Choosing moments to bound the energy of a C₁₂H₁₀ non-Kekulé diradical with one square and one pentagon in the Hubbard model

The molecule is C₁₂H₁₀, with the SMILES [CH2]C(=C)C=C1C=C2C=C([CH2])C2=C1. Its 12 carbons, numbered in that order, have one π orbital each, and the 13 bonds are 1–2–3, 4–5–…–10, 11–12, 2–4, 5–12, 7–11 and 9–11. The Hamiltonian is H = −t Σ hᵢⱼ + U Σ nᵢ↑nᵢ↓, where hᵢⱼ = Σσ (c†ᵢσ cⱼσ + h.c.) hops along a bond. Here t = 1 and U = 1, so energies are in units of t.

E₀ is the lowest energy of this finite lattice model with 12 π electrons. Which of nine families of constraints raise a lower bound on it most cheaply?

Bounds are rounded outwards (lower ones down, upper ones up). Unless stated otherwise, gaps and percentages come from the printed numbers.

The Hückel levels are −2.479, −1.913, −1.419, −0.884, −0.562, 0 (twice), 0.388, 0.940, 1.535, 2.060 and 2.335, so 12 free electrons leave an open shell, with two in the two orbitals at 0, at a total of −14.51. With the interaction, the best determinant found, with Sᶻ = 1, gives E₀ ≤ −11.7426, and a Lanczos vector of spin 1 over 853,776 determinants gives E₀ ≤ −11.9297. Their difference, 0.1871, serves as the correlation energy.

A ground state makes the matrix ⟨A†B⟩ positive semidefinite for A, B in any list of operators, and has ⟨A†(Σnᵢ − 12)⟩ = 0, so the least ⟨H⟩ under these conditions is a lower bound. The first list has 1, cᵢσ, nᵢ, nᵢ↑nᵢ↓, cᵢ↑cᵢ↓, the spins Sᵢ and their adjoints. Averaging over spin rotations and the symmetry (1↔3) leaves 413 unknown moments, and the bound is −14.4833. No state has the optimal moments found. They make atom 2 empty, single and double with probabilities p₀ = 0.000, p₁ = 1.000 and p₂ = 0.000, for which Cauchy–Schwarz limits √(⟨h₁₂⟩² + ⟨h₂₃⟩² + ⟨h₂₄⟩²) to √(8p₁)(√p₀ + √p₂) = 0.00, yet they have √(1.252² + 1.252² + 0.901²) = 1.99.

At atom 2 the equations of motion are
  [c₂↑, H] = −c₁↑ − c₃↑ − c₄↑ + n₂↓c₂↑,
  [n₂↓c₂↑, H] = n₂↓c₂↑ − (n₂↓c₁↑ − S⁻₂c₁↓ + c†₁↓c₂↑c₂↓) − (n₂↓c₃↑ − S⁻₂c₃↓ + c†₃↓c₂↑c₂↓) − (n₂↓c₄↑ − S⁻₂c₄↓ + c†₄↓c₂↑c₂↓).
They suggest some of these nine candidates, each taken together with adjoints, spin-rotated images and i ↔ j:
- Hubbard operators: nᵢ↓cᵢ↑ on the 12 atoms
- bond hops: c†ᵢσ cⱼσ′ on the 13 bonds
- bond pairs: cᵢσ cⱼσ′ on the 13 bonds
- spin-dressed electrons: Sᶻᵢcⱼ↑ + S⁻ᵢcⱼ↓ on the 13 bonds
- pair-dressed holes: c†ⱼ↓cᵢ↑cᵢ↓ on the 13 bonds
- electron triples: cᵢ↑cᵢ↓cⱼ↑ on the 13 bonds
- assisted hops: Σσ (nᵢ,−σ − ½)c†ᵢσ cⱼσ on the 13 bonds
- distant hops: c†ᵢσ cₖσ′ on the 17 pairs i, k two bonds apart
- three-site density matrices: ρ ⪰ 0 on the 19 connected triples

Each round tries every candidate left. The table gives the share of the remaining gap that it closes, and in brackets the moments that it adds. Of those that close at least 2% and a third of the round's largest share, the best per added moment is kept. A row ends when its family is kept, and too large means over 3500 moments. Nothing tried in round 5 reaches 2%, so we stop there. Figures for sets whose bounds aren't printed use unrounded values.

candidate | round 1 | round 2 | round 3 | round 4 | round 5
Hubbard operators | 86% (167)
bond hops | 62% (599) | 0.4% (575) | 3% (522) | 3% (416) | too large
bond pairs | 38% (267) | 0% (243) | 0% (225) | 4% (172) | 1% (172)
spin-dressed electrons | 0% (504) | 54% (686)
pair-dressed holes | 45% (475) | 8% (669) | 6% (1074) | 14% (880)
electron triples | 0% (344) | 0% (320) | 0% (302) | 1% (196) | 0.2% (192)
assisted hops | 35% (1057) | 0% (1005) | <0.1% (1005) | 0.4% (688) | too large
distant hops | 1% (861) | 0% (830) | 6% (759) | 0.2% (741) | too large
three-site density matrices | 56% (1281) | 17% (1198) | 17% (1004)

round | added | moments | largest block | seconds for the kept set | E₀ ≥ | gap/correlation energy
1 | Hubbard operators | 580 | 22 | 0.4 | −12.2986 | 197%
2 | spin-dressed electrons | 1266 | 46 | 2.1 | −12.0987 | 90%
3 | three-site density matrices | 2270 | 46 | 12 | −12.0707 | 75%
4 | pair-dressed holes | 3150 | 70 | 19 | −12.0503 | 64%

The spin-dressed electrons work together with the Hubbard operators: they raise the bound by under 0.001 in round 1, but by 0.1999 in round 2. Once the Hubbard operators are in, the gain from bond hops falls from 1.591 to 0.002. Leaving one family out of the final set multiplies its gap by 2.5 (Hubbard operators), 2.1 (spin-dressed electrons), 1.32 (three-site density matrices) and 1.17 (pair-dressed holes).

Here are some uncertified moments of the optima found, beside the symmetry-averaged trial state's. Spin correlations are left out where the energy needn't fix them yet.

moment | round 1 | round 2 | round 4 | trial state
⟨n₁⟩ | 0.995 | 0.991 | 0.989 | 0.989
⟨n₂⟩ | 0.997 | 0.996 | 0.996 | 0.998
⟨n₄⟩ | 0.959 | 0.953 | 0.956 | 0.953
⟨n₅⟩ | 1.016 | 1.016 | 1.015 | 1.017
⟨n₆⟩ | 1.029 | 1.037 | 1.040 | 1.050
⟨n₁↑n₁↓⟩ | 0.085 | 0.114 | 0.122 | 0.129
⟨n₂↑n₂↓⟩ | 0.211 | 0.213 | 0.218 | 0.221
⟨n₄↑n₄↓⟩ | 0.127 | 0.153 | 0.158 | 0.176
⟨n₅↑n₅↓⟩ | 0.210 | 0.222 | 0.223 | 0.231
⟨n₆↑n₆↓⟩ | 0.169 | 0.199 | 0.204 | 0.228
⟨h₁₂⟩ | 1.224 | 1.206 | 1.208 | 1.214
⟨h₂₄⟩ | 0.920 | 0.943 | 0.945 | 0.923
⟨h₄₅⟩ | 1.240 | 1.259 | 1.250 | 1.265
⟨h₅₆⟩ | 1.051 | 1.049 | 1.064 | 1.075
⟨h₅,₁₂⟩ | 0.910 | 0.903 | 0.893 | 0.863
⟨S₁·S₂⟩ | – | −0.205 | −0.191 | −0.190
⟨S₂·S₄⟩ | – | −0.119 | −0.112 | −0.101
⟨S₄·S₅⟩ | – | −0.202 | −0.194 | −0.191
⟨S₅·S₆⟩ | – | −0.142 | −0.139 | −0.136

The mean occupations per one-electron orbital, each rounded on its own, are:

level | round 1 | round 2 | round 4 | trial state
−2.479 | 1.995 | 1.993 | 1.993 | 1.991
−1.913 | 1.991 | 1.986 | 1.988 | 1.987
−1.419 | 1.984 | 1.984 | 1.983 | 1.982
−0.884 | 1.959 | 1.968 | 1.970 | 1.974
−0.562 | 1.902 | 1.945 | 1.946 | 1.965
0.000 | 0.981 | 0.998 | 1.000 | 1.000
0.388 | 0.150 | 0.064 | 0.057 | 0.039
0.940 | 0.031 | 0.030 | 0.031 | 0.026
1.535 | 0.012 | 0.016 | 0.015 | 0.016
2.060 | 0.007 | 0.010 | 0.009 | 0.011
2.335 | 0.006 | 0.008 | 0.008 | 0.009

With the multipliers checked in interval arithmetic, the families kept give −12.0503 ≤ E₀ ≤ −11.9297. For other values of U, here is the bracket with the first list and Hubbard operators, and the share of it that one more family closes.

U | 2 | 4 | 8 | 16
E₀ ≤ | −9.788 | −6.759 | −3.892 | −2.038
E₀ ≥ | −10.589 | −8.154 | −5.383 | −3.063
bond hops | 2% | 4% | 4% | 2%
bond pairs | 0% | 0% | 0% | 0%
spin-dressed electrons | 54% | 55% | 58% | 63%
pair-dressed holes | 7% | 6% | 4% | 2%
electron triples | 0% | 0% | 0% | 0%
assisted hops | 0% | 0% | 0% | 0%
distant hops | 0% | 0% | 0% | 0%
three-site density matrices | 16% | 19% | 26% | 32%